Weighted Anderson clusters for the spin-1 Heisenberg branched chain

Each cell n ∈ ℤ has spins aₙ, bₙ and cₙ of length 1 (ħ = 1), and

H = Σₙ [aₙ·cₙ + cₙ·aₙ₊₁ + 2 aₙ·bₙ].

Bound the ground-state energy per cell, e, by sharing each coupling among its copies in a finite cluster, equally and then optimally.

Gaps and percentage ranges come from the printed, rounded bounds, and the ranges are rounded outwards (lower ends down, upper ends up).

If the translates of K add up to H, then e is at least K's lowest level. All bounds are verified and rounded outwards. On the consecutive sites c₁, a₂, b₂, c₂ (written c₁…c₂), equal shares give

K = a₂·c₂ + c₁·a₂ + 2 a₂·b₂.

The sectors of K begin at −4 for total spin 0 (3 multiplets), −4.646 for 1 (6), −5.4853 for 2 (6), −1.562 for 3 (3) and 4 for 4 (1). The lowest is a root of λ³ + 6λ² + λ − 10. So e ≥ −5.486.

On a₁…c₂, equal shares give

K = (1/2) (a₁·c₁ + a₂·c₂) + c₁·a₂ + a₁·b₁ + a₂·b₂.

The lowest sectors of K begin at −4.796 for total spin 0 (15 multiplets), −5.173 for 1 (36), −5.648 for 2 (40) and −4.313 for 3 (29). So e ≥ −5.648.

The lowest multiplet has ⟨a₁·c₁⟩ = −0.93 and ⟨a₂·c₂⟩ = −1.06; ⟨a₁·b₁⟩ = −1.82 and ⟨a₂·b₂⟩ = −1.46. To first order, moving part of a positive coupling to a copy with a higher mean raises the level, though the joint optimum need not follow this for every copy. Optimizing and rounding gives

K = 0.05 a₁·c₁ + 0.95 a₂·c₂ + c₁·a₂ + 0.05 a₁·b₁ + 1.95 a₂·b₂.

The lowest sectors of K begin at −5.370 for total spin 0, −5.440 for 1, −5.4831 for 2 and −5.389 for 3. So e ≥ −5.484. This cluster's −5.483 in the table below uses the shares before rounding.

Matrix-product states of bond dimension χ give e ≤ −5.204 (χ = 2), −5.414 (χ = 4) and −5.420 (χ = 8 to 48). For 8 of the 15 clusters tried, picked by their results, the table has the lower bound with equal shares, that level's total spin, and the bound with optimized shares. A gap is the distance to −5.420 as a fraction of |e| ≈ 5.420.

cluster | spins | states | equal shares | total spin | gap | optimized | gap | time
c₁…c₂ | 4 | 81 | −5.486 | 2 | 1.2% | −5.486 | 1.2% | 0.01 s
a₁…b₂ | 5 | 243 | −5.831 | 1 | 7.6% | −5.831 | 7.6% | 0.01 s
b₁…c₂ | 5 | 243 | −5.486 | degenerate | 1.2% | −5.486 | 1.2% | 0.01 s
c₁…a₃ | 5 | 243 | −5.772 | 1 | 6.5% | −5.486 | 1.2% | 0.02 s
a₁…c₂ | 6 | 729 | −5.648 | 2 | 4.2% | −5.483 | 1.2% | 0.05 s
c₁…c₃ | 7 | 2187 | −5.454 | 3 | 0.63% | −5.450 | 0.55% | 0.1 s
b₁…c₃ | 8 | 6561 | −5.454 | degenerate | 0.63% | −5.450 | 0.55% | 0.2 s
a₁…c₃ | 9 | 19683 | −5.549 | 3 | 2.4% | −5.448 | 0.52% | 1 s

So −5.448 ≤ e ≤ −5.420. The lower bound comes from the row a₁…c₃, whose shares are listed below. The cluster a₁…b₂, which cuts c₀·a₁ on the left and a₂·c₂ on the right, leaves an optimized gap of 0.411, which is 6.2 times the 0.066 of b₁…c₂, which cuts a₁·c₁, a₁·b₁ on the left and c₂·a₃ on the right. On c₁…c₃ optimizing gains 0.004. With the rest kept equal, reweighting aₙ·cₙ and cₙ·aₙ₊₁ alone recovers over 99.9% of the unrounded gain; aₙ·bₙ alone, under 0.1%.

On a₁…c₃, the rounded shares below, listed from left to right, prove e ≥ −5.448. At the optimum, some state of the lowest level gives all copies of a term one mean. The means are uncertified.

term | copies' means at equal shares | new shares | common mean at the optimum | trial state
aₙ·cₙ | −0.98, −0.99, −1.12 | 0.03, 0.56, 0.41 | −1.095 | −1.075
cₙ·aₙ₊₁ | −1.26, −1.25 | 0.48, 0.52 | −1.108 | −1.075
aₙ·bₙ | −1.81, −1.55, −1.54 | 0.03, 1.03, 0.94 | −1.622 | −1.635

The classical energy is −4, so fluctuations deepen it by 35.5 to 36.2%. Linear spin-wave theory gives −5.3224, above [−5.448, −5.420].

With coupling J on aₙ·bₙ, the cluster a₁…c₂ has these rounded best shares. The upper bounds use χ ≤ 16.

J | equal-share bound | shares of aₙ·cₙ | aₙ·bₙ | e ≥ | e ≤
0.5 | −3.433 | 0.3, 0.7 | 0.1, 0.4 | −3.379 | −3.230
1 | −4.098 | 0.2, 0.8 | 0.1, 0.9 | −3.991 | −3.882
3 | −7.347 | 0, 1 | 0, 3 | −7.158 | −7.119
4 | −9.130 | 0, 1 | 0, 4 | −8.935 | −8.910